Casimir inequalities for a spin-1 Heisenberg strip with three sites, one triangle and one square per cell

Each cell n ∈ ℤ has spins aₙ, bₙ and cₙ of length 1 (ħ = 1), and

H = Σₙ [aₙ·bₙ + aₙ·cₙ + cₙ·aₙ₊₁ + aₙ·aₙ₊₁ + bₙ·bₙ₊₁].

Bound the ground-state energy per cell, e, in exact rationals by adding angular momenta.

Bounds and percentage ranges are rounded outwards (lower ends down, upper ends up), but a fraction's decimal after ≈ is rounded to the nearest. The gap and percentages come from the printed bounds.

Averaged over n, let x = ⟨aₙ·bₙ⟩, y = ⟨aₙ·cₙ + cₙ·aₙ₊₁⟩/2, z = ⟨aₙ·aₙ₊₁⟩ and u = ⟨bₙ·bₙ₊₁⟩, so that e = x + 2y + z + u. A block here is two groups of spins, with one coupling inside each and one between them. The pairs in a group of total length A add up to [A(A + 1) − Σs(s + 1)]/2, and groups of lengths A ≥ B have a scalar product in [−B(A + 1), AB]. A block's lowest level, averaged over its images under the lattice's symmetries, is a linear inequality on the means, and a linear program combines these.

Single bonds give x ≥ −2, y ≥ −2, z ≥ −2 and u ≥ −2, so e ≥ −2 − 4 − 2 − 2 = −10.

Blocks of three spins:
- b₂·(b₁ + a₂) ≥ −1×(2 + 1), so x + u ≥ −3 (the last optimum had −4).
- (a₁ + c₁ + a₂)² ≥ 0 puts its three pairs' sum at or above (0 − 3×2)/2, so 2y + z ≥ −3 (was −6).
Then e = (x + u) + (2y + z) ≥ −3 − 3 = −6. An optimal point is x = −3/2, y = −1, z = −1, u = −3/2. Such blocks of four, five or six gain nothing in x, y, z and u alone.

Bring in the uncoupled p = ⟨bₙ·cₙ + cₙ·bₙ₊₁⟩/2, which must cancel in the end:
- With a₁ + c₁ of length 0, 1 or 2, 2 (a₁ + c₁)·(b₁ + a₂) + 3 a₁·c₁ is at least 0 − 6 = −6, −6 − 3 = −9 or −12 + 3 = −9, so 2x + 5y + 2z + 2p ≥ −9.
- b₂·(b₁ + a₂ + b₃) ≥ −1×(3 + 1), so x + 2u ≥ −4 (was −9/2).
- With a₁ + a₂ of length 0, 1 or 2, c₁·(a₁ + a₂) + 2 a₁·a₂ is at least 0 − 4 = −4, −2 − 2 = −4 or −3 + 2 = −1, so y + z ≥ −2.
- With b₁ + b₂ of length 0, 1 or 2, −c₁·(b₁ + b₂) + b₁·b₂ is at least 0 − 2 = −2, −1 − 1 = −2 or −2 + 1 = −1, so u − 2p ≥ −2.
Then e = (1/3)(2x + 5y + 2z + 2p) + (1/3)(x + 2u) + (1/3)(y + z) + (1/3)(u − 2p) ≥ −3 − 4/3 − 2/3 − 2/3 = −17/3 ≈ −5.6667. An optimal point is x = −5/3, y = −5/6, z = −7/6, u = −7/6, p = 5/12.

Bring in the uncoupled q = ⟨aₙ·bₙ₊₁ + bₙ·aₙ₊₁⟩/2, r = ⟨cₙ·cₙ₊₁⟩ and t = ⟨aₙ·cₙ₊₁ + cₙ·aₙ₊₂⟩/2, which must cancel in the end:
- With c₁ + b₂ + c₂ + a₃ of length 0, 1, 2, 3 or 4, 3 a₂·(c₁ + b₂ + c₂ + a₃) + c₁·b₂ + c₁·c₂ + c₁·a₃ + b₂·c₂ + b₂·a₃ + c₂·a₃ is at least −4, −9, −10, −10 or −9, so 3x + 7y + 3z + 2p + q + r + t ≥ −10.
- With c₁ + b₂ and c₂ + a₃ of lengths (0, 0), (0, 1), (0, 2), (1, 0), (1, 1), (1, 2), (2, 0), (2, 1) or (2, 2), −3 (c₁ + b₂)·(c₂ + a₃) + c₁·b₂ + 3 c₂·a₃ is at least −8, −5, 1, −7, −7, −4, −5, −8 or −8, so 3y − 2p − 3q − 3r − 3t ≥ −8.
- b₂·(b₁ + b₃) ≥ −1×(2 + 1), so u ≥ −3/2.
Then e = (1/5)(3x + 7y + 3z + 2p + q + r + t) + (2/5)(x + 2u) + (2/5)(y + z) + (1/15)(3y − 2p − 3q − 3r − 3t) + (1/15)u + (2/15)(u − 2p) ≥ −2 − 8/5 − 4/5 − 8/15 − 1/10 − 4/15 = −53/10 = −5.3. An optimal point is x = −1, y = −4/5, z = −6/5, u = −3/2, p = 1/4, q = 17/20, r = 17/20, t = 0.

All two-group blocks of up to six among seven consecutive spins (ordered a₁, b₁, c₁, a₂, …), with 13 unknowns, give e ≥ −5 from 8 inequalities, a separate certificate that is not printed. The uncoupled p, q, r and t were picked with hindsight, by trying subsets of the means in this program's certificate.

From above, take products of blocks in which two groups at full length are coupled to their least total spin. The projection theorem gives the moments, and a bond between blocks has their product. Periods of 1, 2 and 3 cells were searched.
- Single spins, repeated every two cells: point a₁, c₁, b₂, c₂ up and b₁, a₂ down. Then x = −1, y = (−2×1 + 2×1)/4 = 0, z = −1 and u = −1, so e ≤ −3.
- Pairs: nothing lower was found.
- Up to five spins, repeated every two cells: couple a₁ + b₂ + c₂ (spin 3) with b₁ + a₂ (spin 2) to total spin 1, pointing up, so that, for example, ⟨a₁·b₁⟩ = −4/3, ⟨aᶻ₁⟩ = 2/3 and ⟨bᶻ₁⟩ = −1/2; point c₁ down. Then x = −4/3, y = (1/2 + 4/9 − 2/3 − 4/3)/4 = −19/72, z = (−4/3 − 1/3)/2 = −5/6 and u = (−4/3 − 1/3)/2 = −5/6, so e ≤ −127/36 ≈ −3.5278.

Numerically, locally translation-invariant density matrices on 7 spins certify e ≥ −4.719 (0.5 s for the best cluster tried), and a matrix-product state of bond dimension 32 certifies e ≤ −4.408 (3 s). The gap between the rational bounds −5 (from all two-group blocks) and −127/36 is 1.47, about 33% of |e| ≈ 4.408. By the numerical bounds, the rational lower bound's own error is 19 to 41% of that gap.

The matrix-product state has x = −1.142, y = −0.740, z = −0.587, u = −1.200, p = 0.135, q = 0.697, r = 0.666 and t = −0.120 (uncertified). Its excess over −53/10, which includes its own error, is the sum of each inequality's slack times its multiplier:

inequality | slack | multiplier | product
3x + 7y + 3z + 2p + q + r + t ≥ −10 | 1.146 | 1/5 | 0.229
x + 2u ≥ −4 | 0.458 | 2/5 | 0.183
y + z ≥ −2 | 0.673 | 2/5 | 0.269
3y − 2p − 3q − 3r − 3t ≥ −8 | 1.781 | 1/15 | 0.119
u ≥ −3/2 | 0.300 | 1/15 | 0.020
u − 2p ≥ −2 | 0.530 | 2/15 | 0.071

These products, from the rounded means, add up to 0.891.

With coupling J on the u bonds, e = x + 2y + z + Ju. Leaving out the uncoupled pairs, the inequalities above give:

J | optimal x, y, z, u | e ≥
0 to 2 | −2, −1, −1, −1 | −5 − J
2 to 4 | −1, −1, −1, −3/2 | −4 − (3/2)J